28 free fermions in a polyomino of 14 squares

· · · A ·
· B C D E
F G H I J
K L · · ·
M N · · ·

A to N are unit squares. Spinless fermions fill the lowest 28 levels λₙ of the continuum −∇² in their union, which has hard walls. Bound each level and the total energy. Which level is sin πx sin πy?

Bounds are rounded outwards (lower ones down, upper ones up). Gaps and percentages come from the printed bounds.

With area 14, the Li–Yau bound on the sum is 2π×28²/14 ≥ 351.8. Cutting the region into rectangles, and freeing each side that isn't entirely wall, lowers every level. A rectangle's levels are π² times the sum of (half-waves/length)² along x and y:

piece | size | hard on | levels/π²
A | 1×1 | left, right, top | 1 + (1/2)² = 5/4; too high: 1 + (3/2)² = 13/4
BCGH | 2×2 | top | 0 + (1/4)² = 1/16; (1/2)² + (1/4)² = 5/16; 0 + (3/4)² = 9/16; (1/2)² + (3/4)² = 13/16; 1 + (1/4)² = 17/16; 0 + (5/4)² = 25/16; 1 + (3/4)² = 25/16; (1/2)² + (5/4)² = 29/16; (3/2)² + (1/4)² = 37/16; 1 + (5/4)² = 41/16; too high: (3/2)² + (3/4)² = 45/16
DEIJ | 2×2 | right, bottom | (1/4)² + (1/4)² = 1/8; (1/4)² + (3/4)² = 5/8; (3/4)² + (1/4)² = 5/8; (3/4)² + (3/4)² = 9/8; (1/4)² + (5/4)² = 13/8; (5/4)² + (1/4)² = 13/8; (3/4)² + (5/4)² = 17/8; (5/4)² + (3/4)² = 17/8; too high: (1/4)² + (7/4)² = 25/8
F | 1×1 | left, top | (1/2)² + (1/2)² = 1/2; (1/2)² + (3/2)² = 5/2; (3/2)² + (1/2)² = 5/2; too high: (3/2)² + (3/2)² = 9/2
KLMN | 2×2 | left, right, bottom | (1/2)² + (1/4)² = 5/16; (1/2)² + (3/4)² = 13/16; 1 + (1/4)² = 17/16; 1 + (3/4)² = 25/16; (1/2)² + (5/4)² = 29/16; (3/2)² + (1/4)² = 37/16; 1 + (5/4)² = 41/16; too high: (3/2)² + (3/4)² = 45/16

Hard partitions raise every level:

piece | size | levels/π²
A, F | 1×1 | 1 + 1 = 2; too high: 1 + 2² = 5
BCDEGHIJ | 4×2 | (1/4)² + (1/2)² = 5/16; (1/2)² + (1/2)² = 1/2; (3/4)² + (1/2)² = 13/16; (1/4)² + 1 = 17/16; (1/2)² + 1 = 5/4; 1 + (1/2)² = 5/4; (3/4)² + 1 = 25/16; (5/4)² + (1/2)² = 29/16; 1 + 1 = 2; (1/4)² + (3/2)² = 37/16; (1/2)² + (3/2)² = 5/2; (3/2)² + (1/2)² = 5/2; (5/4)² + 1 = 41/16; (3/4)² + (3/2)² = 45/16; 1 + (3/2)² = 13/4; (3/2)² + 1 = 13/4; (7/4)² + (1/2)² = 53/16; (5/4)² + (3/2)² = 61/16; too high: (1/4)² + 2² = 65/16
KLMN | 2×2 | (1/2)² + (1/2)² = 1/2; (1/2)² + 1 = 5/4; 1 + (1/2)² = 5/4; 1 + 1 = 2; (1/2)² + (3/2)² = 5/2; (3/2)² + (1/2)² = 5/2; 1 + (3/2)² = 13/4; (3/2)² + 1 = 13/4; too high: (1/2)² + 2² = 17/4

Crouzeix–Raviart levels μₙ on triangles of diameter at most h give 1/λₙ ≤ 1/μₙ + (0.1893h)² (Liu). This proves λ₃₁ ≥ 35.7, which lets the Lehmann–Goerisch method turn 30 piecewise polynomial Ritz functions into lower bounds. Level by level, there are four lower bounds and two upper ones:

n | ≥ cut | ≥ enclosing 5×5 box | ≥ Liu | ≥ Lehmann | ≤ Ritz | ≤ partitioned
1 | 0.61 | 0.78 | 2.71 | 2.72915 | 2.72916 | 3.09
2 | 1.23 | 1.97 | 3.37 | 3.39030 | 3.39031 | 4.94
3 | 3.08 | 1.97 | 4.66 | 4.68218 | 4.68219 | 4.94
4 | 3.08 | 3.15 | 6.51 | 6.53881 | 6.53883 | 8.02
5 | 4.93 | 3.94 | 8.15 | 8.18963 | 8.18964 | 10.49
6 | 5.55 | 3.94 | 9.03 | 9.11298 | 9.11302 | 12.34
7 | 6.16 | 5.13 | 10.40 | 10.47108 | 10.47110 | 12.34
8 | 6.16 | 5.13 | 11.45 | 11.52380 | 11.52382 | 12.34
9 | 8.01 | 6.71 | 12.05 | 12.12329 | 12.12331 | 12.34
10 | 8.01 | 6.71 | 13.00 | 13.07048 | 13.07049 | 15.43
11 | 10.48 | 7.10 | 14.26 | 14.35834 | 14.35837 | 17.89
12 | 10.48 | 7.89 | 14.57 | 14.66995 | 14.66997 | 19.74
13 | 11.10 | 7.89 | 16.70 | 16.81795 | 16.81797 | 19.74
14 | 12.33 | 9.86 | 17.50 | 17.66102 | 17.66107 | 19.74
15 | 15.42 | 9.86 | 19.56 | 19.73541 | 19.73545 | 19.74
16 | 15.42 | 10.26 | 19.60 | 19.73920 | 19.73921 | 22.83
17 | 15.42 | 10.26 | 21.65 | 21.91000 | 21.91008 | 24.68
18 | 16.03 | 11.44 | 21.70 | 21.93072 | 21.93078 | 24.68
19 | 16.03 | 11.44 | 22.96 | 23.20372 | 23.20382 | 24.68
20 | 17.88 | 12.63 | 23.92 | 24.20558 | 24.20570 | 24.68
21 | 17.88 | 13.42 | 24.42 | 24.69191 | 24.69207 | 25.30
22 | 20.97 | 13.42 | 25.90 | 26.21165 | 26.21194 | 27.76
23 | 20.97 | 14.60 | 26.37 | 26.66666 | 26.66697 | 32.08
24 | 22.82 | 14.60 | 27.68 | 27.99576 | 27.99625 | 32.08
25 | 22.82 | 15.79 | 28.71 | 29.07094 | 29.07153 | 32.08
26 | 24.67 | 15.79 | 30.00 | 30.38554 | 30.38657 | 32.08
27 | 24.67 | 16.18 | 30.88 | 31.28627 | 31.28757 | 32.70
28 | 25.29 | 16.18 | 31.82 | 32.24611 | 32.24829 | 37.63

Below, bracketing sums the cut and partitioned columns, and the finer Liu row and the last row sum theirs. The other rows are separate runs. Rows with a polynomial degree use Lehmann–Goerisch and Ritz, on meshes that are plain or graded towards the re-entrant corners. Liu's totals are compared with the last upper bound.

method | size | total ≥ | total ≤ | gap/upper | time
bracketing | 5 and 4 pieces | 367 | 567 | 35% | –
Liu, h = 0.35 | 632 edges | 438.5 | – | 13% | 0.1 s
Liu, h = 0.088 | 10592 edges | 499.5 | – | 1.0% | 2.6 s
degree 2 | 185 functions | no bound, as Ritz value 30 is 37.63 | 529.4 | – | 20 ms
degree 3 | 445 functions | 493 | 507 | 2.8% | 90 ms
degree 3, graded | 853 functions | 498.3 | 505.7 | 1.5% | 0.2 s
degree 5, graded | 3621 functions | 504.6184 | 504.6255 | 0.0014% | 0.7 s

The function sin πx sin πy vanishes on every grid line, so 2π² = 19.739… is an exact level. Only the enclosure of λ₁₆ contains it, so it is that level, and simple. It has 14 nodal domains, where Courant's theorem allows 16.